Raising a lower bound one operator at a time: two C–H σ bonds of methylcyclopropane with its C1–H5, C1–H6 and C1–H7 bonds stretched to 1.70 Å, with one electron added

Methylcyclopropane (C₄H₈, SMILES CC1CC1, with its heavy atoms numbered from the left), with its C1–H5, C1–H6 and C1–H7 bonds stretched from 1.09 to 1.70 Å. We keep 4 electrons in 4 localized RHF/cc-pVDZ orbitals, and freeze the other 28. Filled in the mean field: 1 = σ(C1–H6), 2 = σ(C1–H7). Empty: 3 = σ*(C1–H6), 4 = σ*(C1–H7).

Let a_p and b_p remove an up and a down electron from orbital p, and E_pq = a_p†a_q + b_p†b_q. Then H = Σ h_pq E_pq + ½ Σ (pq|rs) (E_pq E_rs − δ_qr E_ps) is defined by these rounded integrals, with h_pq = h_qp and (pq|rs) = (qp|rs) = (rs|pq). Any others are set to zero. That can drop small repulsion integrals, apart from their mean field, which we add to h. With that and the rounding, this H is only a model of the active space. Energies are in millihartree.
h11 = −1606, h22 = −1607, h33 = −1283, h44 = −1277, h12 = −104, h13 = −157, h14 = −31, h23 = −33, h24 = −158, h34 = −30
(11|11) = 525, (11|22) = 307, (11|33) = 511, (11|44) = 325, (22|22) = 526, (22|33) = 329, (22|44) = 511, (33|33) = 539, (33|44) = 353, (44|44) = 536
(12|12) = 13, (13|13) = 158, (14|14) = 16, (23|23) = 17, (24|24) = 158, (34|34) = 19
(11|12) = 18, (11|14) = −10, (11|23) = 30, (11|24) = 83, (11|34) = 4, (22|12) = 17, (22|13) = 84, (22|14) = 30, (22|23) = −9, (22|24) = 3, (22|34) = 3, (33|12) = 16, (33|13) = 7, (33|14) = −10, (33|23) = 24, (33|24) = 100, (33|34) = −3, (44|12) = 14, (44|13) = 99, (44|14) = 24, (44|23) = −9, (44|24) = 7, (44|34) = −4
(12|13) = 19, (12|14) = 10, (12|23) = 11, (12|24) = 19, (12|34) = 9, (13|14) = 9, (13|23) = −5, (13|24) = 45, (13|34) = −13, (14|23) = 7, (14|24) = −6, (14|34) = 13, (23|24) = 9, (23|34) = 14, (24|34) = −12

Here we add one electron, and keep the same orbitals and geometry.

E₀ is the lowest energy of this finite-basis H for N↑ = 3 up and N↓ = 2 down electrons. Write u_p = a_p†a_p and d_p = b_p†b_p for the occupations. ⟨H⟩ is linear in the moments, the expectation values of normal-ordered products, which make up the reduced density matrices (RDMs). As H is real, we can take the state to be real, so that a product and its adjoint have the same moment. Minimizing ⟨H⟩ over all values of the moments that meet a chosen set of necessary conditions is a semidefinite program, and gives a lower bound (the variational 2-RDM method, or bootstrap).

The N-representability conditions that we impose are:
- Sum rules: ⟨(N↑ − 3)X⟩ = ⟨(N↓ − 2)X⟩ = 0, where X is 1, a_p†a_q or b_p†b_q.
- Box bounds: a product of occupations has a moment between 0 and 1, and any other moment is within ±0.5.
- ⟨A†A⟩ ≥ 0 for each single operator A that is a product of one or two creators or annihilators.
- The square O†O has ⟨O†O⟩ ≥ 0 for every real combination O of the operators in a chosen basis, so that their moment matrix ⟨A†B⟩ is positive semidefinite. It has a block for each way of changing N↑ and N↓: a†a (with b†b and 1), a†b, b†a, aa, ba, bb, a†a†, a†b†, b†b†, a, b, a† and b†. Complete blocks give the P (pair), Q (hole pair) and G (particle–hole) conditions.

This H is small enough to diagonalize, so we do that first. To make a trial state, we take the main kets of the exact lowest state, and optimize and round their amplitudes. This trial state, which we don't normalize, gives an upper bound. In its kets, pq creates the singlet pair a_p†b_q† + a_q†b_p†, pp creates a_p†b_p†, and a lone p creates a_p†.
ψ = 200|11 22 3⟩ + 196|11 22 4⟩ − 28|11 44 3⟩ − 28|22 33 4⟩ − 22|11 24 3⟩ − 22|13 22 4⟩ + 15|11 33 2⟩ + 15|22 44 1⟩ + 11|13 44 2⟩ + 11|24 33 1⟩ − 9|22 33 1⟩ − 7|11 44 2⟩ + 5|11 34 2⟩ + 5|23 44 1⟩ − 4|11 33 4⟩ + 4|14 33 2⟩ − 4|22 44 3⟩ − 4|33 44 1⟩ − 4|33 44 2⟩
Its energy is U ≈ −4034.503, and its correlation energy, counted from the determinant of its most occupied natural orbitals, is 37. The orbitals hold 1.96, 1.96, 0.55 and 0.53 electrons. By the gap we mean U minus the lower bound, and by a gain or loss a rise or fall of the lower bound. We also solve with complete blocks beforehand, and use that bound and E₀ to judge our progress and decide when to stop.

We start with the operators that act only within orbitals {1, 3} or {2, 4}:
Complete blocks: a, b, a†, b†
Block a†a: 1, u1, a1†a3, u2, a2†a4, a3†a1, u3, a4†a2, u4, d1, b1†b3, d2, b2†b4, b3†b1, d3, b4†b2, d4
Block a†b: a1†b1, a1†b3, a2†b2, a2†b4, a3†b1, a3†b3, a4†b2, a4†b4
Block b†a: b1†a1, b1†a3, b2†a2, b2†a4, b3†a1, b3†a3, b4†a2, b4†a4
Block aa: a3a1, a4a2
Block ba: b1a1, b3a1, b2a2, b4a2, b1a3, b3a3, b2a4, b4a4
Block bb: b3b1, b4b2
Block a†a†: a1†a3†, a2†a4†
Block a†b†: a1†b1†, a1†b3†, a2†b2†, a2†b4†, a3†b1†, a3†b3†, a4†b2†, a4†b4†
Block b†b†: b1†b3†, b2†b4†
The bound is then −4785.

At each step we look for single operators or small groups that would rule out the current minimizer, and shortlist them, mainly by cheap estimates that use ψ. We try each candidate by solving again, and keep the one that raises the bound most per operator. Those that we show or work through are picked afterwards: the winner, and a sample that favours large gains and violations. Choices are made before rounding, and ties or very near ties are broken arbitrarily. Gains, losses and computed bounds follow from the rounded gaps, so a very small gain or loss shows as zero. Moments, matrix entries, weights and other diagnostics are each rounded from unrounded values, so they can disagree in the last digits, or show as zero when small. Numbers are computed in floating point unless they are called proved. Proved bounds are rounded outwards, and the windows between them come from the printed numbers, as do percentages. By the minimizer we mean the optimal moments, taken near their analytic centre if they aren't unique.

In tables, O combines the new operators, and perhaps some already in the basis, so that its square has a negative average at the minimizer.

Steps 1 to 5, showing only what we keep:
step | gap | add | O | ⟨O†O⟩ | in ψ | gain
1 | 750 | a1†b2† | a1†b2† + 0.7 a1†b1† + 0.7 a3†b1† | −1.5 | <0.01 | 128
2 | 622 | a2†b1† | a2†b1† + 0.7 a1†b1† + 0.7 a2†b2† | −1.5 | 0.01 | 129
3 | 493 | a1†b4† | a1†b4† + 0.7 a1†b3† + 0.7 a2†b2† | −1.4 | 0.03 | 85
4 | 408 | a2†b3† | a2†b3† + a2†b4† | −1.0 | 0.03 | 82
5 | 326 | a4†b1† | a3†b1† + a4†b1† | −1.9 | 0.01 | 79

The dual solution is a certificate: it writes ⟨H⟩ as the bound plus nonnegative terms, such as weighted squares. A term's slack is its value in ψ, so the slacks add up to the gap and show where the bound, or ψ, falls short. In a tight certificate, an operator's square can therefore have a large weight only if the operator nearly annihilates ψ. A certificate's split into squares isn't unique, so squares that we quote in different places can come from different splits.

Step 6. The gap is 246.5. We try 50 candidates, and show 9.
Slack in each block or other part of the certificate, leaving out any that rounds to zero: box bounds 218, single operators 1, a†a 8, a†b 3, ba 1, a†b† 10, b 2, a† 2, b† 2.
Terms with most slack, taking at most one from each block: 42(0.5 + ⟨u3b2†b3⟩) has 19; 38(0.5 + ⟨a1†b1†b2a3⟩) has 19.
The off-diagonal moments that lower the minimizer's energy most, relative to ψ, are ⟨u3b2†b3⟩ = −0.5 (−0.04 in ψ; coefficient 48 in ⟨H⟩, counting every term with this moment), ⟨u3a1†a2⟩ = −0.49 (0.01 in ψ; coefficient 42 in ⟨H⟩), ⟨d3b1†b2⟩ = −0.47 (0.00 in ψ; coefficient 42 in ⟨H⟩) and ⟨a1†b1†b2a3⟩ = −0.5 (0.00 in ψ; coefficient 38 in ⟨H⟩).
add | O | ⟨O†O⟩ | in ψ | gain
a4†a3 | a4†a3 − 0.8 u2 − 0.7 b1†b3 + 0.7 d2 | −1.7 | 0.50 | 54.1
b1†b4 | b1†b4 − 0.7 b1†b3 + 0.7 b2†b4 | −1.4 | 0.01 | 20.7
b2†b3 | b2†b3 − 0.7 a1†a3 − 0.7 d4 | −1.4 | 0.02 | 52.9
b2†a3 | b2†a3 − b2†a4 | −1.9 | 0.04 | 50.6
b2a3 | b3a1 − b2a3 − b3a3 | −1.5 | 0.44 | 58.8
a1†a2† | a1†a2† + a1†a3† | −1.0 | 0 | 15.3
a3†a4† | a2†a4† − a3†a4† | −1.0 | 0 | 15.3
a3†b2† | a3†b2† + a4†b2† | −1.9 | 0.02 | 84.7
a4†b3† | a2†b4† + a3†b1† − a4†b3† | −1.5 | 0.60 | 71.2
We keep a3†b2†, which puts a pair into σ(C1–H7) and σ*(C1–H6). Since a3†b2† puts an electron into the nearly full σ(C1–H7), it nearly annihilates ψ, and its square averages to only 0.0013 there. The new certificate has a3†b2† in the square of a3†b2† + 0.95 a2†b3† + 0.51 a3†b3† + 0.3 a1†b1† + …, with weight 64, and its cross terms with a3†b2† supply all of the coefficient 38 of ⟨a1†b1†b2a3⟩ in ⟨H⟩.

Step 7. The gap is 161.8. We try 50 candidates, and show 10.
Slack by part: box bounds 129, single operators 1, a†a 10, a†b 1, ba 1, a†b† 12, b 2, a† 2, b† 4.
Terms with most slack: 26(0.5 − ⟨a3†b1†b3a4⟩) has 14; 24(0.5 − ⟨a3†b4†b2a4⟩) has 13; 26(0.5 − ⟨a1†b3†b4a3⟩) has 13.
(a) The minimizer has ⟨a1†b1†b3a4⟩ = −0.5 (0.07 in ψ; coefficient 18 in ⟨H⟩) and ⟨d3a3†a4⟩ = −0.5 (0.00 in ψ; coefficient −6 in ⟨H⟩). For A = a4†b3†, B = a3†b3† and C = a1†b1†,
⟨A†A⟩ = 1 − ⟨u4⟩ − ⟨d3⟩ + ⟨u4d3⟩ = 0.48
⟨A†B⟩ = −⟨a3†a4⟩ + ⟨d3a3†a4⟩ = −0.96, ⟨B†B⟩ = 1 − ⟨u3⟩ − ⟨d3⟩ + ⟨u3d3⟩ = 0.42
⟨A†C⟩ = ⟨a1†b1†b3a4⟩ = −0.5, ⟨B†C⟩ = ⟨a1†b1†b3a3⟩ = −0.09, ⟨C†C⟩ = 1 − ⟨u1⟩ − ⟨d1⟩ + ⟨u1d1⟩ = 0.02
So O = A + 0.9B + 0.8C has ⟨O†O⟩ = −1.8, against 0.04 in ψ.
Adding a4†b3† would constrain ⟨a3†b1†b3a4⟩, ⟨a2†b4†b3a4⟩, ⟨a1†b1†b3a4⟩, ⟨a2†b2†b3a4⟩ and 2 more, whose box-bound terms have slack 14 + 12 + 10 + 9 + 2 = 47. It gains 51.3.
(b) The minimizer has ⟨u3a1†a2⟩ = −0.49 (0.01 in ψ; coefficient 42 in ⟨H⟩), ⟨u3⟩ = 0.53, ⟨u1u3⟩ = 0.50 and ⟨u2u3⟩ = 0.50. For O = a1†a3 − a2†a3,
⟨O†O⟩ = [⟨u3⟩ − ⟨u1u3⟩] + [⟨u3⟩ − ⟨u2u3⟩] + 2⟨u3a1†a2⟩ = 0.03 + 0.03 − 0.98 = −0.92, against 0.062 in ψ.
Adding a2†a3 would constrain ⟨a2†b2†b4a3⟩ and ⟨u1a2†a3⟩, whose box-bound terms have slack 10 + 9 = 19. It gains 17.2.
Gains from other candidates: a4†a1 → 21.0; b4†b3 → 35.3; a3†b2 → 29.4; a4†b1 → 30.4; b1†a4 → 21.5; b3†a4 → 2.8; a1†a2† → 14.9; b1†b4† → 1.9.
We keep a4†b3†, which puts a pair into σ*(C1–H6) and σ*(C1–H7). The operator a4†b3† + a3†b3† puts an electron into the combination of orbitals φ4 + φ3 (where φ_p is orbital p), which already holds 0.99 up electrons. So its square averages to only 0.017 in ψ, against 0.49 for a4†b3† alone.

Step 8. The gap is 110.5. We try 50 candidates, and show 8.
Terms with most slack: 24(0.5 − ⟨a3†b4†b2a4⟩) has 13; 26(0.5 − ⟨a1†b3†b4a3⟩) has 13; 18(0.5 + ⟨a2†b2†b4a3⟩) has 10.
Off the diagonal, the energy is lowered most by ⟨u3a1†a2⟩ = −0.50 (0.01 in ψ; coefficient 42 in ⟨H⟩), ⟨d3b1†b2⟩ = −0.47 (0.00 in ψ; coefficient 42 in ⟨H⟩), ⟨a3†b4†b2a4⟩ = 0.5 (−0.06 in ψ; coefficient −24 in ⟨H⟩) and ⟨a1†b3†b4a3⟩ = 0.5 (0.00 in ψ; coefficient −26 in ⟨H⟩).
The minimizer has ⟨a1†b1†b4a3⟩ = −0.5 (0.01 in ψ; coefficient 18 in ⟨H⟩), ⟨d3b1†b4⟩ = 0.32 (0.00 in ψ; coefficient 6 in ⟨H⟩), ⟨u3⟩ = 0.55, ⟨d1⟩ = 0.93, ⟨d3⟩ = 0.06, ⟨u1u3⟩ = 0.53, ⟨d1d4⟩ = 0.06 and ⟨d3a1†a3⟩ = 0.01. For O = a1†a3 − 0.6 d3 + 0.6 b4†b1,
⟨O†O⟩ = [⟨u3⟩ − ⟨u1u3⟩] + 0.36⟨d3⟩ + 0.36[⟨d1⟩ − ⟨d1d4⟩] − 1.2⟨d3a1†a3⟩ + 1.2⟨a1†b1†b4a3⟩ − 0.72⟨d3b1†b4⟩ = 0.02 + 0.02 + 0.31 − 0.01 − 0.60 − 0.23 = −0.49, against 0.37 in ψ.
Adding b4†b1 would constrain ⟨a1†b1†b4a3⟩, ⟨d2b1†b4⟩ and ⟨d4b1†b2⟩, whose box-bound terms have slack 9 + 7 + 1 = 17. It gains 20.0.
Other candidates:
add | O | ⟨O†O⟩ | in ψ | gain
a1†a2 | a1†a2 − a1†a3 | −0.94 | 0.035 | 16.3
a1†a4 | a1†a4 + a2†a4 | −1.0 | 0.01 | 8.9
a3†a4 | a2†a4 + a3†a4 − 0.9 b2†b4 | −1.4 | 0.50 | 32.6
b4†b3 | a1†a3 − b4†b3 | −0.93 | 0.039 | 26.1
a3†b2 | a3†b2 − 0.9 a2†b4 + 0.9 a4†b4 | −1.3 | 0.73 | 28.6
b4a3 | b4a3 − 0.7 b3a1 + 0.7 b4a4 | −1.3 | 0.04 | 49.6
a3†b4† | a3†b4† + 0.9 a4†b4† + 0.8 a2†b2† | −1.8 | 0.03 | 70.7
We keep a3†b4†, which puts a pair into σ*(C1–H6) and σ*(C1–H7). The operator a3†b4† + a4†b4† puts an electron into the combination of orbitals φ3 + φ4, which already holds 0.99 up electrons. So its square averages to only 0.013 in ψ, against 0.47 for a3†b4† alone. The new certificate has a3†b4† in the square of a2†b4† − 0.74 a4†b4† + 0.74 a3†b1† − 0.65 a3†b4† + 0.56 a4†b2† + …, with weight 33, and its cross terms with a3†b4† supply all of the coefficient −24 of ⟨a3†b4†b2a4⟩ in ⟨H⟩.

Step 9. The gap is 39.8. We try 51 candidates, and show 8.
Terms with most slack: 16(0.5 + ⟨d2b1†b4⟩) has 7; 16(0.5 + ⟨d1b2†b3⟩) has 7; 16(0.5 − ⟨u4a2†a3⟩) has 7.
(a) The minimizer has ⟨u2a1†a4⟩ = −0.43 (0.05 in ψ; coefficient 22 in ⟨H⟩), ⟨u1⟩ = 0.98, ⟨u4⟩ = 0.52, ⟨u1u2⟩ = 0.97, ⟨u2u4⟩ = 0.51 and ⟨a1†a4⟩ = 0.03. For O = a2†a1 − a2†a4,
⟨O†O⟩ = [⟨u1⟩ − ⟨u1u2⟩] + [⟨u4⟩ − ⟨u2u4⟩] − 2[⟨a1†a4⟩ − ⟨u2a1†a4⟩] = 0.01 + 0.01 − 0.92 = −0.90, against 0.035 in ψ.
Adding a2†a1 would constrain ⟨u4a1†a2⟩, whose box-bound term has slack 1.0. It gains 15.6.
(b) The minimizer has ⟨u3a1†a4⟩ = 0.5 (0.05 in ψ; coefficient 6 in ⟨H⟩), ⟨u3⟩ = 0.51, ⟨u1u3⟩ = 0.49 and ⟨u3u4⟩ = 0.03. For O = a1†a3† + a3†a4†,
⟨O†O⟩ = [1 − ⟨u1⟩ − ⟨u3⟩ + ⟨u1u3⟩] + [1 − ⟨u3⟩ − ⟨u4⟩ + ⟨u3u4⟩] + 2[⟨a1†a4⟩ − ⟨u3a1†a4⟩] = 0.00 + 0.00 − 0.94 = −0.94, against 0 in ψ.
Adding a3†a4† would constrain ⟨u4a2†a3⟩ and ⟨u3a1†a4⟩, whose box-bound terms have slack 7.2 + 7.1 = 14.3. It gains 14.7.
Gains from other candidates: a1†a2 → 15.6; b2†b3 → 9.1; b3†b4 → 14.0; a4a3 → 13.0; a1†a4† → 1.1; b1†b2† → 13.8.
We keep a2†a1, which moves an electron from σ(C1–H6) to σ(C1–H7). Since a2†a1 puts an electron into the nearly full σ(C1–H7), it nearly annihilates ψ, and its square averages to only 0.017 there. The new certificate has a2†a1 in the square of a1†a3 + 0.91 b2†b4 + 0.75 b1†b3 − 0.52 a2†a1 + …, with weight 75.

Step 10. The gap is 24.16. We try 51 candidates, and show 12.
Slack by part: box bounds 16.7, single operators 0.5, a†a 3.9, a†b 0.2, ba 0.7, a†b† 1.4, b 0.8.
Terms with most slack: 16(0.5 + ⟨d2b1†b4⟩) has 7; 16(0.5 + ⟨d1b2†b3⟩) has 7; the square of d4 − 0.94 b2†b4 + 0.86 d2 − 1.12 + … with weight 130 has 1.9.
(a) The minimizer has ⟨d4b1†b2⟩ = 0.5 (0.00 in ψ; coefficient 40 in ⟨H⟩), ⟨d2⟩ = 0.96, ⟨d4⟩ = 0.03 and ⟨d1d2⟩ = 0.93. For O = b1†b2 − d4,
⟨O†O⟩ = [⟨d2⟩ − ⟨d1d2⟩] + ⟨d4⟩ − 2⟨d4b1†b2⟩ = 0.03 + 0.03 − 1.00 = −0.94, against 0.039 in ψ.
Adding b1†b2 would constrain ⟨d2b1†b4⟩, ⟨d1b2†b3⟩ and ⟨d4b1†b2⟩, whose box-bound terms have slack 7.4 + 7.2 + 1.0 = 15.6. It gains 13.74.
(b) The minimizer has ⟨u4a2†a3⟩ = 0.078 (0.053 in ψ; coefficient 6 in ⟨H⟩), ⟨u4⟩ = 0.519 (0.506 in ψ), ⟨u2⟩ = 0.981, ⟨u3⟩ = 0.517, ⟨u2u4⟩ = 0.500, ⟨u3u4⟩ = 0.036 and ⟨a2†a3⟩ = 0.049. For O = a2†a4† − a3†a4†,
⟨O†O⟩ = [1 − ⟨u2⟩ − ⟨u4⟩ + ⟨u2u4⟩] + [1 − ⟨u3⟩ − ⟨u4⟩ + ⟨u3u4⟩] − 2[⟨u4a2†a3⟩ − ⟨a2†a3⟩] = 0.000 + 0.000 − 0.058 = −0.058, against 0 in ψ.
Adding a3†a4† gains 0.15.
(c) The minimizer has ⟨d2b1†b4⟩ = −0.5 (−0.04 in ψ; coefficient 22 in ⟨H⟩) and ⟨d2d4⟩ = 0.00. For O = b4b2 − 0.4 b2b1,
⟨O†O⟩ = ⟨d2d4⟩ + 0.16⟨d1d2⟩ + 0.8⟨d2b1†b4⟩ = 0.00 + 0.15 − 0.40 = −0.25, against 0.13 in ψ.
Adding b2b1 would constrain ⟨d2b1†b4⟩ and ⟨d1b2†b3⟩, whose box-bound terms have slack 7.4 + 7.2 = 14.6. It gains 14.98.
Gains from other candidates: b1†b4 → 9.11; b2†b3 → 9.01; b3†b4 → 13.82; b4†b1 → 8.80; a3†b4 → 0.92; a1†a4† → 0.19; b1†b2† → 13.58; b1†b4†, b2†b3† and b3†b4† → 18.78; b3†b4† → 14.98.
We keep b2b1, which takes a pair from σ(C1–H6) and σ(C1–H7).

If a square averages to −v at the minimizer, forcing it up to zero should raise the bound by about kv²/2, where k is its stiffness. A new operator often gains more than that, since it allows other squares too. One extra solve gives the stiffness of every square: 1/k = gᵀ(∇²Φ)⁻¹g, where g is the gradient of that average with respect to the independent moments, and Φ = −μ Σ log det is the interior-point solver's barrier, summed over the blocks and scalar inequalities, at the central path's point with μ = gap/200. These estimates can be a poor guide, so we leave them out at steps where box bounds account for much of the gap, and out of a step's table, or its set of worked examples, if that has an estimate far above the gap.

Step 11. The gap is 9.18. We try 47 candidates, and show 8.
The minimizer has ⟨d3b1†b2⟩ = −0.48 (0.00 in ψ; coefficient 42 in ⟨H⟩), ⟨d1⟩ = 0.96, ⟨d2⟩ = 0.96, ⟨d3⟩ = 0.04, ⟨d1d3⟩ = 0.00, ⟨d2d3⟩ = 0.03 and ⟨b1†b2⟩ = 0.02. For O = b1†b3† + b2†b3†,
⟨O†O⟩ = [1 − ⟨d1⟩ − ⟨d3⟩ + ⟨d1d3⟩] + [1 − ⟨d2⟩ − ⟨d3⟩ + ⟨d2d3⟩] + 2[⟨d3b1†b2⟩ − ⟨b1†b2⟩] = 0.00 + 0.03 − 1.00 = −0.97, against 0.02 in ψ.
Adding b2†b3† would give the enlarged matrix the lowest eigenvalue −0.66, whose eigenvector's square has stiffness 54, which suggests a gain of 12, except that a gain can't exceed the gap. It gains 1.89.
Other candidates:
add | lowest eigenvector of the enlarged matrix | eigenvalue −v | eigenvector's square in ψ | k | kv²/2 | gain
a4†a3 | 0.5 u2 − 0.5 a4†a3 − 0.5 u1 − 0.2 u3 + … | −0.053 | 0.011 | 93 | 0.13 | 0.24
b1†b4 | 0.7 b1†b4 − 0.5 b1†b3 + 0.5 b2†b4 − 0.03 a3†a1 + … | −0.70 | 0.003 | 55 | 13 | 2.14
b2†b3 | 0.7 b2†b3 − 0.5 b1†b3 + 0.5 b2†b4 + 0.06 u3 + … | −0.66 | 0.004 | 55 | 12 | 2.05
a2a1, a3a2, a4a3 | 0.6 a4a2 − 0.6 a3a2 − 0.5 a4a3 + 0.05 a2a1 + … | −0.020 | 0.023 | 150 | 0.03 | 0.05
b4b1 | 0.7 b4b1 − 0.5 b4b2 + 0.5 b3b1 + 0.04 b2b1 | −0.66 | 0.007 | 54 | 12 | 1.93
b3b2 | 0.7 b3b2 − 0.5 b4b2 + 0.5 b3b1 + … | −0.67 | 0.010 | 55 | 12 | 1.95
b1†b4† | 0.7 b1†b4† + 0.5 b1†b3† − 0.5 b2†b4† | −0.67 | 0.011 | 54 | 12 | 1.92
We keep b1†b4, which moves an electron from σ*(C1–H7) to σ(C1–H6).

Step 12. The gap is 7.04. We try 46 candidates.
Terms with most slack: the square of b1†b3 + 0.92 b2†b4 + 0.87 a1†a3 + 0.67 a2†a4 + … with weight 89 has 1.9; the square of b4 − 0.98 b3 + … with weight 21 has 0.8.
As a check, we then solve for each operator not yet in block a†a, with these gains: a1†a2 → 0.23; a1†a4 → 0.32; a2†a3 → 0.31; a3†a2 → 0.16; a3†a4 → 0.42; a4†a1 → 0.05; a4†a3 → 0.26; b1†b2 → 0.08; b2†b1 → 0.09; b2†b3 → 1.43; b3†b2 → 0.42; b3†b4 → 0.98; b4†b1 → 0.15; b4†b3 → 0.71.
And for each not yet in block a†b: a1†b2 → 0.06; a1†b4 → 0.20; a2†b1 → 0.04; a2†b3 → 0.21; a3†b2 → 0.04; a3†b4 → 0.97; a4†b1 → 0.03; a4†b3 → 1.02.
And for each not yet in block ba: b2a1 → 0.10; b4a1 → 0.40; b1a2 → 0.09; b3a2 → 0.52; b2a3 → 0.07; b4a3 → 0.00; b1a4 → 0.10; b3a4 → 0.06.
And for each not yet in block bb: b4b1 → 1.54; b3b2 → 0.39; b4b3 → 0.08.
And for each not yet in block a†a†: a1†a2† → 0.18; a1†a4† → 0.20; a2†a3† → 0.20; a3†a4† → 0.18.
And for each not yet in block b†b†: b1†b2† → 0.00; b1†b4† → 0.22; b2†b3† → 1.51; b3†b4† → 0.00.
The same check in block aa gives only gains that round to zero.
The best of these is also the best of our candidates. We keep b4b1, which takes a pair from σ(C1–H6) and σ*(C1–H7). The new certificate has b4b1 in the square of b4b2 + 0.75 b3b1 − 0.26 b4b1 + …, with weight 117.

Step 13. The gap is 5.50. We try 43 candidates, and show 12.
Slack by part: box bounds 0.1, single operators 0.6, a†a 2.4, a†b 0.1, ba 0.9, bb 0.3, a†b† 1.1.
(a) The minimizer has ⟨u1a3†a4⟩ = 0.405 (0.47 in ψ; coefficient −10 in ⟨H⟩), ⟨u3⟩ = 0.514, ⟨u4⟩ = 0.521, ⟨u1u3⟩ = 0.497, ⟨u1u4⟩ = 0.505 and ⟨a3†a4⟩ = 0.453. For O = a1†a3 − a1†a4,
⟨O†O⟩ = [⟨u3⟩ − ⟨u1u3⟩] + [⟨u4⟩ − ⟨u1u4⟩] − 2[⟨a3†a4⟩ − ⟨u1a3†a4⟩] = 0.017 + 0.016 − 0.096 = −0.063, against 0.035 in ψ.
Adding a1†a4 would give eigenvalue −0.049 and stiffness 180, so we expect 0.22. It gains 0.31.
(b) The minimizer has ⟨u2a3†a4⟩ = 0.5 (0.468 in ψ; coefficient −12 in ⟨H⟩), ⟨u2u3⟩ = 0.495 and ⟨u2u4⟩ = 0.503. For O = a2†a3 + a2†a4,
⟨O†O⟩ = [⟨u3⟩ − ⟨u2u3⟩] + [⟨u4⟩ − ⟨u2u4⟩] + 2[⟨a3†a4⟩ − ⟨u2a3†a4⟩] = 0.019 + 0.018 − 0.094 = −0.057, against 0.035 in ψ.
Adding a2†a3 would give eigenvalue −0.048 and stiffness 190, so we expect 0.22. It gains 0.27.
(c) The minimizer has ⟨u4b3†b4⟩ = 0.016 (0.000 in ψ; coefficient −8 in ⟨H⟩) and ⟨u4d3⟩ = 0.034 (0.018 in ψ). For A = a4†b3, B = a4†b4 and C = a4†b2,
⟨A†A⟩ = ⟨d3⟩ − ⟨u4d3⟩ = 0
⟨A†B⟩ = ⟨b3†b4⟩ − ⟨u4b3†b4⟩ = −0.007, ⟨B†B⟩ = ⟨d4⟩ − ⟨u4d4⟩ = 0.020
⟨A†C⟩ = ⟨b2†b3⟩ − ⟨u4b2†b3⟩ = −0.051, ⟨B†C⟩ = ⟨b2†b4⟩ − ⟨u4b2†b4⟩ = −0.06, ⟨C†C⟩ = ⟨d2⟩ − ⟨u4d2⟩ = 0.47
So O = A + 0.5B + 0.2C has ⟨O†O⟩ = −0.016, against 0.0032 in ψ.
Adding a4†b3 would give eigenvalue −0.017 and stiffness 140, so we expect 0.02. It gains 0.88.
Gains from other candidates: a3†a4 → 0.42; b1†b2 → 0.05; b4†b3 → 0.09; a3†b2 → 0.06; b4a3 → 0.03; b3a4 → 0.03; b3b2 → 0.50; a1†a4† → 0.17; a2†a3† → 0.17.
We keep a4†b3, which moves an electron from σ*(C1–H6) to σ*(C1–H7) and flips its spin. To see why a4†b3 and a4†b2 go together, note that a4†b3|11 33 2⟩ = −a4†b2|11 22 3⟩. These kets have amplitudes 15 and 200 in ψ, so they cancel in a4†b3 + 0.075 a4†b2. Its square averages to 0.0016 in ψ, against 0.0043 for a4†b3 alone. The new certificate has a4†b3 in the square of a4†b3 + 0.08 a2†b2 − 0.07 a1†b3 + 0.07 a4†b2 + 0.07 a3†b1 + …, with weight 179, and its cross terms with a4†b3 supply −24 of the coefficient −26 of ⟨a3†b3†b1a4⟩ in ⟨H⟩.

Step 14. The gap is 4.62. We try 43 candidates, and show 11.
Terms with most slack: the square of b2†b4 + 0.73 a1†a3 + 0.58 b1†b3 + 0.43 a2†a4 + … with weight 144 has 1.6; the square of a2†b4† + 0.72 a2†b2† + 0.48 a4†b2† − 0.39 a3†b1† + … with weight 107 has 0.6.
(a) The minimizer has ⟨d3b1†b2⟩ = 0.0115 (0.002 in ψ; coefficient 42 in ⟨H⟩), ⟨d1d2⟩ = 0.94, ⟨d1d3⟩ = 0.0026, ⟨d2d3⟩ = 0.030, ⟨d1b2†b3⟩ = −0.046 and ⟨d2b1†b3⟩ = −0.03. For O = b3b1 − 0.4 b3b2 + 0.06 b2b1,
⟨O†O⟩ = ⟨d1d3⟩ + 0.16⟨d2d3⟩ + 0.0036⟨d1d2⟩ − 0.8⟨d3b1†b2⟩ + 0.12⟨d1b2†b3⟩ + 0.048⟨d2b1†b3⟩ = 0.0026 + 0.0048 + 0.0034 − 0.0092 − 0.0055 − 0.0014 = −0.0053, against 0.0010 in ψ.
Adding b3b2 would give eigenvalue −0.0058 and stiffness 15000, so we expect 0.25. It gains 0.58.
(b) The minimizer has ⟨a2†b4†b3a4⟩ = 0.010 (−0.001 in ψ; coefficient −24 in ⟨H⟩) and ⟨u2d3⟩ = 0.033 (0.021 in ψ). For A = a2†b3, B = a4†b4 and C = a4†b2,
⟨A†A⟩ = ⟨d3⟩ − ⟨u2d3⟩ = 0.001
⟨A†B⟩ = −⟨a2†b4†b3a4⟩ = −0.010, ⟨B†B⟩ = ⟨d4⟩ − ⟨u4d4⟩ = 0.016
⟨A†C⟩ = −⟨a2†b2†b3a4⟩ = −0.019, ⟨B†C⟩ = ⟨b2†b4⟩ − ⟨u4b2†b4⟩ = −0.06, ⟨C†C⟩ = ⟨d2⟩ − ⟨u4d2⟩ = 0.47
So O = A + 0.7B + 0.1C has ⟨O†O⟩ = −0.013, against 0.0019 in ψ.
Adding a2†b3 would give eigenvalue −0.012 and stiffness 5800, so we expect 0.42. It gains 0.69.
(c) The minimizer has ⟨u2a3†a4⟩ = 0.5 (0.468 in ψ; coefficient −12 in ⟨H⟩) and ⟨a3†a4⟩ = 0.448 (0.468 in ψ; coefficient −60 in ⟨H⟩). For A = a2†a3† and B = a2†a4†,
⟨A†A⟩ = 1 − ⟨u2⟩ − ⟨u3⟩ + ⟨u2u3⟩ = 0
⟨A†B⟩ = −⟨a3†a4⟩ + ⟨u2a3†a4⟩ = 0.052, ⟨B†B⟩ = 1 − ⟨u2⟩ − ⟨u4⟩ + ⟨u2u4⟩ = 0
So O = A − B has ⟨O†O⟩ = −0.10, against 0 in ψ.
Adding a2†a3† would give eigenvalue −0.055 and stiffness 190, so we expect 0.29. It gains 0.24.
Gains from other candidates: a2†a3 → 0.49; a4†a3 → 0.19; b1†b2 → 0.09; b3†b4 → 0.15; b4†b3 → 0.19; a3†b2 → 0.12; a3†b4 → 0.47; a3†a4† → 0.18.
We keep a2†b3, which moves an electron from σ*(C1–H6) to σ(C1–H7) and flips its spin. Note that a2†b3|24 33 1⟩ = −a3†b1|11 22 4⟩. These kets have amplitudes 11 and 196 in ψ, so they cancel in a2†b3 + 0.056 a3†b1. Its square averages to 0.00043 in ψ, against 0.0018 for a2†b3 alone. The new certificate has a2†b3 in the square of a2†b3 − 0.55 a1†b1 + 0.23 a4†b4 − 0.14 a2†b2 + 0.11 a3†b1 + …, with weight 116, and its cross terms with a2†b3 supply −32 of the coefficient −66 of ⟨b2†b3⟩ in ⟨H⟩.

Step 15. The gap is 3.93. We try 41 candidates, and show 8.
Off the diagonal, the energy is lowered most by ⟨b1†b2†b4b3⟩ = −0.07 (−0.03 in ψ; coefficient 76 in ⟨H⟩), ⟨u2b1†b3⟩ = −0.037 (−0.022 in ψ; coefficient 168 in ⟨H⟩) and ⟨b2†b4⟩ = −0.032 (−0.039 in ψ; coefficient −316 in ⟨H⟩).
add | eigenvector | −v | in ψ | k | kv²/2 | gain
a1†a4 | 0.7 a1†a4 − 0.7 a1†a3 − 0.1 b3†b1 − 0.09 a2†a4 + … | −0.053 | 0.0013 | 220 | 0.31 | 0.33
a2†a3 | 0.7 a2†a3 + 0.5 a2†a4 + 0.3 u1 − 0.2 u4 + … | −0.056 | 0.0085 | 210 | 0.33 | 0.48
a3†a2 | 0.6 a3†a2 + 0.6 a4†a2 + 0.4 u1 − 0.2 u4 + … | −0.037 | 0.010 | 280 | 0.19 | 0.16
a3†a4 | 0.5 a3†a4 − 0.5 u2 + 0.4 u1 + 0.4 a2†a4 + … | −0.051 | 0.0047 | 220 | 0.29 | 0.41
a3†b2 | 0.5 a3†b3 + 0.4 a4†b3 − 0.4 a4†b4 − 0.3 a3†b2 + … | −0.0038 | 0.00084 | 13000 | 0.09 | 0.17
b3b2 | 0.9 b3b1 − 0.4 b3b2 − 0.2 b4b1 + 0.2 b4b2 + … | −0.0057 | 0.0010 | 14000 | 0.23 | 0.50
b4b3 | 0.7 b4b3 − 0.7 b4b2 + 0.1 b4b1 + 0.09 b2b1 + … | −0.026 | 0.0012 | 170 | 0.06 | 0.23
a1†a4† | 0.7 a1†a4† + 0.7 a1†a3† + 0.2 a2†a4† | −0.052 | 0 | 210 | 0.28 | 0.17
We keep b3b2, which takes a pair from σ(C1–H7) and σ*(C1–H6).

Step 16. The gap is 3.43. We try 39 candidates, and show 6.
Terms with most slack: the square of b2†b4 + 0.6 a1†a3 + 0.57 a2†a4 + 0.5 b1†b3 + … with weight 177 has 1.4; the square of b4a4 + 0.38 b3a1 + 0.37 b3a3 − 0.08 b4a2 + … with weight 46 has 0.39.
add | eigenvector | −v | in ψ | k | kv²/2 | gain
a2†a3 | 0.7 a2†a3 + 0.5 a2†a4 + 0.3 u1 − 0.2 u4 + … | −0.050 | 0.0078 | 230 | 0.29 | 0.44
a3†a2 | 0.6 a3†a2 + 0.6 a4†a2 + 0.4 u1 − 0.2 u4 + … | −0.037 | 0.010 | 290 | 0.20 | 0.16
a3†a4 | 0.5 a3†a4 − 0.4 u2 + 0.4 u1 + 0.4 a2†a4 + … | −0.048 | 0.0045 | 250 | 0.29 | 0.39
a3†b4 | 0.8 a3†b4 − 0.4 a4†b3 − 0.3 a2†b3 − 0.2 a1†b3 + … | −0.0072 | 0.00049 | 9600 | 0.25 | 0.32
b4a3 | 0.8 b4a4 + 0.4 b3a1 − 0.4 b4a3 + 0.2 b3a3 + … | −0.0035 | 0.0045 | 11000 | 0.07 | 0.13
a1†a4† | 0.7 a1†a4† + 0.7 a1†a3† + 0.2 a2†a4† | −0.046 | 0 | 260 | 0.28 | 0.16
We keep a2†a3, which moves an electron from σ*(C1–H6) to σ(C1–H7).

Step 17. The gap is 2.988. We try 36 candidates, and show 10.
Slack by part: a†a 1.80, a†b 0.24, ba 0.36, bb 0.17, a†b† 0.42.
add | eigenvector | −v | in ψ | k | kv²/2 | gain
a1†a4 | 0.7 a1†a4 − 0.7 a1†a3 − 0.2 b2†b4 − 0.2 b1†b3 + … | −0.011 | 0.0018 | 16000 | 1.0 | 1.168
a4†a1 | 0.7 a2†a3 − 0.4 a2†a4 + 0.3 a1†a3 − 0.3 a4†a1 + … | −0.0040 | 0.0020 | 4500 | 0.036 | 0.129
a4†a3 | 0.5 b1†b3 + 0.4 a4†a3 − 0.4 u2 + 0.3 u1 + … | −0.0035 | 0.0021 | 14000 | 0.086 | 0.152
b2†b3 | 0.8 b2†b3 + 0.4 d4 − 0.4 d1 + 0.2 d2 + … | −0.015 | 0.0023 | 160 | 0.018 | 0.096
a3†b4 | 0.8 a3†b4 − 0.5 a4†b3 − 0.3 a2†b3 + 0.2 a1†b3 + … | −0.0073 | 0.00058 | 9300 | 0.25 | 0.292
a4†b1 | 0.6 a4†b4 + 0.4 a2†b3 + 0.3 a1†b1 − 0.2 a4†b1 + … | −0.0022 | 0.00021 | 34000 | 0.082 | 0.172
b4a3 | 0.8 b4a4 + 0.4 b3a1 − 0.4 b4a3 + 0.2 b3a3 + … | −0.0033 | 0.0047 | 11000 | 0.060 | 0.109
b4b3 | 0.8 b4b3 + 0.6 b4b2 + 0.1 b3b1 − 0.08 b3b2 + … | −0.014 | 0.0010 | 270 | 0.026 | 0.185
a1†a4† | 0.7 a1†a4† + 0.7 a1†a3† + 0.1 a2†a4† | −0.0082 | 0 | 21000 | 0.71 | 0.834
a3†a4† | 0.7 a1†a3† + 0.7 a3†a4† + … | −0.0013 | 0 | 13000 | 0.011 | 0.013
We keep a1†a4, which moves an electron from σ*(C1–H7) to σ(C1–H6).

Step 18. The gap is 1.820. We try 37 candidates, and show 6.
Slack by part: a†a 0.96, a†b 0.11, ba 0.39, bb 0.11, a†b† 0.25.
Terms with most slack: the square of b2†b4 + 0.77 a2†a4 + 0.71 a1†a3 + 0.57 b1†b3 + … with weight 132 has 0.74; the square of b4a4 + 0.33 b3a1 + 0.28 b3a3 − 0.17 b4a2 + … with weight 56 has 0.39.
Off the diagonal, the energy is lowered most by ⟨a1†a3⟩ = −0.041 (−0.047 in ψ; coefficient −314 in ⟨H⟩), ⟨u4b1†b3⟩ = −0.052 (−0.044 in ψ; coefficient 198 in ⟨H⟩), ⟨b1†b2†b4b3⟩ = −0.053 (−0.033 in ψ; coefficient 76 in ⟨H⟩) and ⟨b2†b4⟩ = −0.035 (−0.039 in ψ; coefficient −316 in ⟨H⟩).
add | eigenvector | −v | in ψ | k | kv²/2 | gain
b3†b2 | 0.8 b1†b4 − 0.3 d3 + 0.3 d2 − 0.08 b3†b2 + … | −0.0055 | 0.0017 | 8300 | 0.13 | 0.224
a3†b4 | 0.8 a3†b4 + 0.5 a1†b3 − 0.3 a4†b3 − 0.2 a2†b3 + … | −0.010 | 0.0004 | 4700 | 0.24 | 0.434
b4a1, b4a3, b3a4 | 0.7 b4a4 − 0.4 b4a3 + 0.4 b3a1 − 0.3 b3a4 + … | −0.0055 | 0.0032 | 12000 | 0.18 | 0.228
b4a3 | 0.8 b4a4 − 0.4 b4a3 + 0.4 b3a1 + 0.08 b2a2 + … | −0.0034 | 0.0033 | 20000 | 0.12 | 0.156
b3a4 | 0.8 b4a4 + 0.4 b3a3 + 0.3 b3a1 − 0.3 b3a4 + … | −0.0010 | 0.0053 | 35000 | 0.018 | 0.036
b4b3 | 0.8 b4b3 + 0.6 b4b2 + 0.3 b3b1 − 0.1 b3b2 + … | −0.010 | 0.0005 | 610 | 0.031 | 0.133
We keep a3†b4, which moves an electron from σ*(C1–H7) to σ*(C1–H6) and flips its spin.

Step 19. The gap is 1.386. We try 34 candidates, and show 7.
add | eigenvector | −v | in ψ | k | kv²/2 | gain
a3†a2 | 0.6 a1†a4 − 0.5 a1†a3 − 0.4 a3†a2 − 0.4 a4†a2 + … | −0.0095 | 0.0030 | 4400 | 0.20 | 0.290
b3†b4 | 0.8 b2†b4 + 0.4 b1†b4 − 0.3 b3†b4 − 0.2 a1†a4 + … | −0.0014 | 0.0013 | 3400 | 0.003 | 0.030
a1†b2 | 0.6 a3†b4 + 0.4 a1†b2 + 0.4 a2†b3 − 0.4 a1†b1 + … | −0.0012 | 0.00032 | 120000 | 0.086 | 0.123
a1†b4 | 0.7 a1†b4 + 0.5 a3†b3 − 0.4 a4†b3 − 0.09 a3†b4 + … | −0.010 | 0.0003 | 11000 | 0.55 | 0.361
b4a3 | 0.6 b4a4 − 0.5 b4a3 + 0.5 b3a1 − 0.2 b3a3 + … | −0.0047 | 0.0028 | 24000 | 0.27 | 0.147
a1†a2†, a1†a4† | 0.6 a1†a4† − 0.6 a1†a2† + 0.5 a1†a3† + 0.06 a2†a4† | −0.0020 | 0 | 14000 | 0.028 | 0.072
a1†a2†, a3†a4† | 0.7 a1†a2† + 0.7 a3†a4† − 0.03 a1†a3† + 0.03 a2†a4† | −0.016 | 0 | 3500 | 0.45 | 0.366
We keep a1†b4, which moves an electron from σ*(C1–H7) to σ(C1–H6) and flips its spin. Note that a1†b4|13 44 2⟩ = −a4†b2|11 22 3⟩. These kets have amplitudes 11 and 200 in ψ, so they cancel in a1†b4 + 0.055 a4†b2. Its square averages to 0.00044 in ψ, against 0.0018 for a1†b4 alone. The new certificate has a1†b4 in the square of a1†b4 − 0.31 a3†b4 − 0.31 a2†b2 − 0.07 a1†b1 + 0.06 a4†b2 + …, with weight 147, and its cross terms with a1†b4 supply −21 of the coefficient −62 of ⟨b1†b4⟩ in ⟨H⟩.

Step 20. The gap is 1.025. We try 25 candidates, and show 6.
Terms with most slack: the square of b1†b3 + 0.99 b2†b4 + 0.97 a1†a3 + 0.95 a2†a4 + … with weight 79 has 0.58.
add | eigenvector | −v | in ψ | k | kv²/2 | gain
a3†a2 | 0.6 a1†a4 − 0.5 a1†a3 − 0.4 a3†a2 − 0.4 a4†a2 + … | −0.0068 | 0.0025 | 5700 | 0.13 | 0.197
a3†a4 | 0.5 a1†a3 + 0.4 b2†b4 + 0.4 b1†b3 + 0.2 a3†a4 + … | −0.00071 | 0.00077 | 89000 | 0.022 | 0.054
b2†b3 | 0.8 b2†b3 + 0.3 d4 − 0.3 d1 − 0.3 a2†a4 + … | −0.0044 | 0.0010 | 730 | 0.007 | 0.085
b4b3 | 0.8 b4b3 + 0.5 b4b2 + 0.3 b3b1 − 0.2 b3b2 + … | −0.0045 | 0.00025 | 1100 | 0.011 | 0.067
a1†a2†, a3†a4† | 0.7 a1†a2† + 0.7 a3†a4† − 0.03 a1†a3† + 0.03 a2†a4† | −0.013 | 0 | 3900 | 0.33 | 0.248
a3†a4† | 0.7 a3†a4† + 0.7 a2†a4† + 0.1 a1†a3† | −0.00062 | 0 | 27000 | 0.005 | 0.014
We keep a3†a2, which moves an electron from σ(C1–H7) to σ*(C1–H6). The operator a3†a2 + a4†a2 puts an electron into the combination of orbitals φ3 + φ4, which already holds 0.99 up electrons. So its square averages to only 0.030 in ψ, against 0.47 for a3†a2 alone.

Step 21. The gap is 0.828. We try 27 candidates, and show 9.
(a) The minimizer has ⟨d1d4⟩ = 0.0225 (0.0202 in ψ) and ⟨b1†b2†b4b3⟩ = −0.043 (−0.033 in ψ; coefficient 76 in ⟨H⟩). For A = b1†b4, B = u4, C = d3 and D = b3†b2,
⟨A†A⟩ = ⟨d4⟩ − ⟨d1d4⟩ = 0.00426
⟨A†B⟩ = ⟨u4b1†b4⟩ = −0.0406, ⟨B†B⟩ = ⟨u4⟩ = 0.513
⟨A†C⟩ = ⟨d3b1†b4⟩ = −0.0006, ⟨B†C⟩ = ⟨u4d3⟩ = 0.021, ⟨C†C⟩ = ⟨d3⟩ = 0.025
⟨A†D⟩ = −⟨b1†b2†b4b3⟩ = 0.0433, ⟨B†D⟩ = ⟨u4b2†b3⟩ = −0.011, ⟨C†D⟩ = ⟨b2†b3⟩ = −0.049, ⟨D†D⟩ = ⟨d2⟩ − ⟨d2d3⟩ = 0.95
So O = A + 0.1B − 0.1C − 0.05D has ⟨O†O⟩ = −0.0011, against 0.0010 in ψ.
Adding b3†b2 would give eigenvalue −0.0027 and stiffness 14000, so we expect 0.051. It gains 0.117.
(b) The minimizer has ⟨d4b2†b3⟩ = −0.0038 (−0.0015 in ψ; coefficient 6 in ⟨H⟩), ⟨d2d4⟩ = 0.0034 and ⟨d3d4⟩ = 0.0009. For O = b4b3 + 0.7 b4b2,
⟨O†O⟩ = ⟨d3d4⟩ + 0.49⟨d2d4⟩ + 1.4⟨d4b2†b3⟩ = 0.0009 + 0.0017 − 0.0053 = −0.0027, against 0.00085 in ψ.
Adding b4b3 would give eigenvalue −0.0032 and stiffness 2500, so we expect 0.013. It gains 0.050.
Gains from other candidates: a4†a3 → 0.115; b1†b2 → 0.013; b2†b1 → 0.046; b4†b1 → 0.100; b4†b3 → 0.004; a4†b1 → 0.052; a1†a2†, a1†a4† and a2†a3† → 0.169.
We keep b3†b2, which moves an electron from σ(C1–H7) to σ*(C1–H6).

Step 22. The gap is 0.711. We try 27 candidates, and show 10.
Terms with most slack: the square of b2†b4 − 0.91 a2†a3 − 0.89 a1†a4 + 0.86 b1†b3 + … with weight 81 has 0.41.
add | eigenvector | −v | in ψ | k | kv²/2 | gain
a1†a2 | 0.5 a1†a4 + 0.5 a1†a2 − 0.4 u1 + 0.3 u2 + … | −0.0011 | 0.00037 | 82000 | 0.050 | 0.044
a4†a1 | 0.5 a2†a1 + 0.4 u1 + 0.3 a4†a1 + 0.3 a3†a1 + … | −0.0011 | 0.00074 | 25000 | 0.015 | 0.042
a4†a3 | 0.6 a2†a4 − 0.4 a2†a3 + 0.3 a4†a3 + 0.3 a1†a3 + … | −0.0011 | 0.00078 | 59000 | 0.036 | 0.077
b4†b3 | 0.6 a2†a3 − 0.6 b1†b3 + 0.3 a1†a3 + 0.08 b4†b3 + … | −0.00012 | 0.00037 | 810000 | 0.006 | 0.016
a3†b2 | 0.6 a4†b3 + 0.4 a3†b4 + 0.4 a1†b4 − 0.2 a3†b2 + … | −0.00055 | 0.000051 | 140000 | 0.021 | 0.030
b4b3 | 0.8 b4b3 + 0.5 b4b2 + 0.2 b3b1 − 0.2 b3b2 + … | −0.00073 | 0.00024 | 2300 | 0.001 | 0.014
a1†a2† | 0.7 a1†a2† − 0.6 a1†a3† − 0.3 a2†a4† | −0.00080 | 0 | 37000 | 0.012 | 0.022
a1†a4† | 0.7 a1†a4† + 0.6 a2†a4† + 0.3 a1†a3† | −0.00032 | 0 | 190000 | 0.010 | 0.015
a2†a3†, a3†a4† | 0.7 a3†a4† − 0.6 a2†a3† + 0.3 a2†a4† + 0.2 a1†a3† | −0.0020 | 0 | 43000 | 0.086 | 0.083
b1†b2†, b1†b4†, b3†b4† | 0.8 b1†b2† − 0.4 b1†b3† − 0.2 b2†b4† − 0.2 b1†b4† + … | −0.00073 | 0.00025 | 2600 | 0.001 | 0.011
We keep a4†a3, which moves an electron from σ*(C1–H6) to σ*(C1–H7).

With 22 operators added, the bound is −4035.137 and the gap is 0.634. We stop here to keep the program small.

To judge what completing one block would gain, we can add up kv²/2 over the negative eigenvectors that it would have at the last minimizer:
block | lowest eigenvalue | Σ kv²/2 | gain
a†a | −0.0012 | 0.071 | 0.170
a†b | −0.0010 | 0.058 | 0.103
b†a | 0.0003 | 0 | 0.000
aa | 0.020 | 0 | 0.000
ba | 0.0002 | 0 | 0.000
bb | −0.00046 | 0.001 | 0.006
a†a† | −0.0016 | 0.051 | 0.105
b†b† | −0.00046 | 0.001 | 0.006
Completing every block, which gives all of P, Q and G, would leave a gap of 0.332. Adding the T1 and T2 conditions as well, ⟨O†O + OO†⟩ ≥ 0 for every cubic O, would leave 0.091.

To see which of the first 18 choices still matter, we take each out of the final basis in turn:
operators | gain when added | loss if removed now
a1†b2† | 128 | 22.87
a2†b1† | 129 | 19.42
a1†b4† | 85 | 2.010
a2†b3† | 82 | 0.239
a4†b1† | 79 | 20.17
a3†b2† | 84.7 | 24.39
a4†b3† | 51.3 | 5.34
a3†b4† | 70.7 | 7.09
a2†a1 | 15.6 | 0.176
b2b1 | 14.98 | 0.423
b1†b4 | 2.14 | 0.089
b4b1 | 1.54 | 0.203
a4†b3 | 0.88 | 0.659
a2†b3 | 0.69 | 0.294
b3b2 | 0.50 | 0.196
a2†a3 | 0.44 | 1.177
a1†a4 | 1.168 | 1.228
a3†b4 | 0.434 | 0.472

The sum-of-squares certificate for the conditions that we chose, rounded to rational numbers and verified in exact arithmetic, proves E₀ ≥ −4035.138. These are some of its main squares:
weight | operator | slack
506 | a2†b2† + 0.24 a4†b4† − 0.24 a2†b4† − 0.12 a4†b2† + … | 0.03
497 | a1†b1† + 0.25 a3†b3† − 0.2 a1†b3† − 0.13 a3†b1† + … | 0.03
269 | a3†b1† + 0.29 a1†b3† + 0.28 a2†b3† − 0.19 a3†b3† + … | 0.03
268 | a4†b2† + 0.39 a2†b4† + 0.33 a1†b4† − 0.19 a4†b4† + … | 0.004
119 | a2†a3 − 0.69 a2†a4 − 0.65 b1†b3 − 0.54 b2†b4 + … | 0.24
94 | a1†a4 − 0.75 a1†a3 − 0.69 b2†b4 − 0.53 + … | 0.14

With the trial state, we have proved −4035.138 ≤ E₀ ≤ −4034.502, a window of 0.636, or 1.7% of ψ's correlation energy. Our earlier diagonalization gave E₀ ≈ −4034.593, so the lower bound is off by 0.545 and the upper by 0.091.